A parabolic quantum dot with Rashba coupling in a magnetic field

An electron in the continuum plane has H = ½π² + 18r² + 0.25(σ_xπ_y − σ_yπ_x) − 0.1σ_z, with π = p + 1.75(−y, x) for a field B = 3.5, Pauli matrices σ and ħ = m = e = 1. Enclose E, the lowest level with J = L_z + σ_z/2 = −1/2.

Bounds, including intermediate ones, are rounded outwards (lower ones down, upper ones up). Relative gaps and percentages come from the printed numbers.

The Fock–Darwin frequencies are Ω = √(36 + 3.0625) = 6.25 and Ω ± B/2 = 8 and 4.5. With n₊ and n₋ circular quanta, L_z = n₊ − n₋ and the energy is 6.25 + 8n₊ + 4.5n₋ − 0.1σ_z. The coupling raises n₊ while turning ↑ to ↓, with the squared element (0.25·8)²(n₊ + 1)/6.25 = 0.64(n₊ + 1), and raises n₋ while turning ↓ to ↑, with 0.2025(n₋ + 1). The sector is a chain with energies aᵢ and bonds bᵢ from i to i + 1:
i | n₊, n₋, spin | aᵢ | bᵢ²
0 | 0, 0, ↓ | 6.35 | 0.2025
1 | 0, 1, ↑ | 10.65 | 0.64
2 | 1, 1, ↓ | 18.85 | 0.405
3 | 1, 2, ↑ | 23.15 | 1.28
4 | 2, 2, ↓ | 31.35 | 0.6075
5 | 2, 3, ↑ | 35.65 | 1.92

Read as a gauge field, the coupling costs 0.0625, and the diamagnetic inequality gives H ≥ 6 − 0.0625 − 0.1 = 5.8375. Completing a square on each mode instead leaves 6.25 − 0.1 − 0.08 for ↑ and 6.25 + 0.1 − 0.045 for ↓, so H ≥ 6.07.

Cutting the chain gives upper bounds. For lower bounds, Cauchy–Schwarz trades each bond b of the tail for shifts −w and −b²/w of its two sites. If the tail then stays above ε, there are at most as many levels below ε as negative pivots dᵢ = aᵢ − ε − bᵢ²/dᵢ₊₁.

Keep 3 sites, with w alternating between 0.025 and 0.052 from b₂ on. Site 3 becomes 23.15 − 0.052 − 0.405/0.025 ≥ 6.8980000, and site 4 becomes 31.35 − 0.025 − 1.28/0.052 ≥ 6.7096153. Every two sites these rise by 4.4 and 0.19. At ε = 6.3028634:
  d₂ = 12.5471366 − 0.025 ≈ 12.52214
  d₁ = 4.3471366 − 0.64/12.52214 ≈ 4.2960271
  d₀ = 0.0471366 − 0.2025/4.2960271 ≈ 0.000000026
With no negative pivots, E ≥ 6.3028634. The plain cut at ε = 6.3028646 has
  d₂ = 12.5471354
  d₁ = 4.3471354 − 0.64/12.547135 ≈ 4.29612774
  d₀ = 0.0471354 − 0.2025/4.29612774 ≈ −0.000000070
With one negative pivot, E ≤ 6.3028646.

Keep 4 sites, with w alternating between 0.052 and 0.021 from b₃ on. Site 4 becomes 31.35 − 0.021 − 1.28/0.052 ≥ 6.7136153846, and site 5 becomes 35.65 − 0.052 − 0.6075/0.021 ≥ 6.6694285714. Every two sites these rise by 0.19 and 2.9. At ε = 6.3028634649:
  d₃ = 16.8471365351 − 0.052 ≈ 16.79513654
  d₂ = 12.5471365351 − 0.405/16.79513654 ≈ 12.5230224114
  d₁ = 4.3471365351 − 0.64/12.5230224114 ≈ 4.29603066154
  d₀ = 0.0471365351 − 0.2025/4.29603066154 ≈ 0.000000000016
With no negative pivots, E ≥ 6.3028634649. The plain cut at ε = 6.3028634683 has
  d₃ = 16.8471365317
  d₂ = 12.5471365317 − 0.405/16.8471365 ≈ 12.523096838
  d₁ = 4.3471365317 − 0.64/12.523096838 ≈ 4.29603096187
  d₀ = 0.0471365317 − 0.2025/4.29603096187 ≈ −0.000000000089
With one negative pivot, E ≤ 6.3028634683.

In exact arithmetic, with gaps relative to the oscillator energy 6.25:
sites | first w | lower | upper | relative gap | seconds
1 | 0.048 | 6.301 | 6.351 | 0.0080 | 0.03
2 | 0.052 | 6.30285 | 6.30342 | 9.1e-5 | 0.04
3 | 0.025 | 6.3028634 | 6.3028646 | 1.9e-7 | 0.04
4 | 0.052 | 6.3028634649 | 6.3028634683 | 5.4e-10 | 0.04

The eigenstate's weights on sites 0 to 3 are about 0.98910, 0.01085, 4.4e-5 and 6.4e-8 (uncertified). They give ⟨σ_z⟩ ≈ −0.978. Second-order perturbation theory from site 0 gives 6.35 − 0.2025/4.3 ≈ 6.3029070, which is above the best upper bound by 0.00070% of 6.25.

The lowest level at six values of J:
J | without the coupling | lower | upper
3/2 | 14.15 | 13.99647 | 13.99648
1/2 | 6.15 | 6.07253 | 6.07254
−1/2 | 6.35 | 6.30286 | 6.30287
−3/2 | 10.85 | 10.75673 | 10.75674
−5/2 | 15.35 | 15.21154 | 15.21155
−7/2 | 19.85 | 19.66724 | 19.66725
Of these, J = 1/2 is the lowest. Any other J has n₊ ≥ 2 or n₋ ≥ 4, so its quanta carry at least 16. Completing squares with a share 0.05 of that energy absorbs the coupling, and leaves at least 6.25 + 0.95·16 + min(−0.1 − 0.08/0.05, 0.1 − 0.045/0.05) ≥ 19.750, so J = 1/2 is the ground state.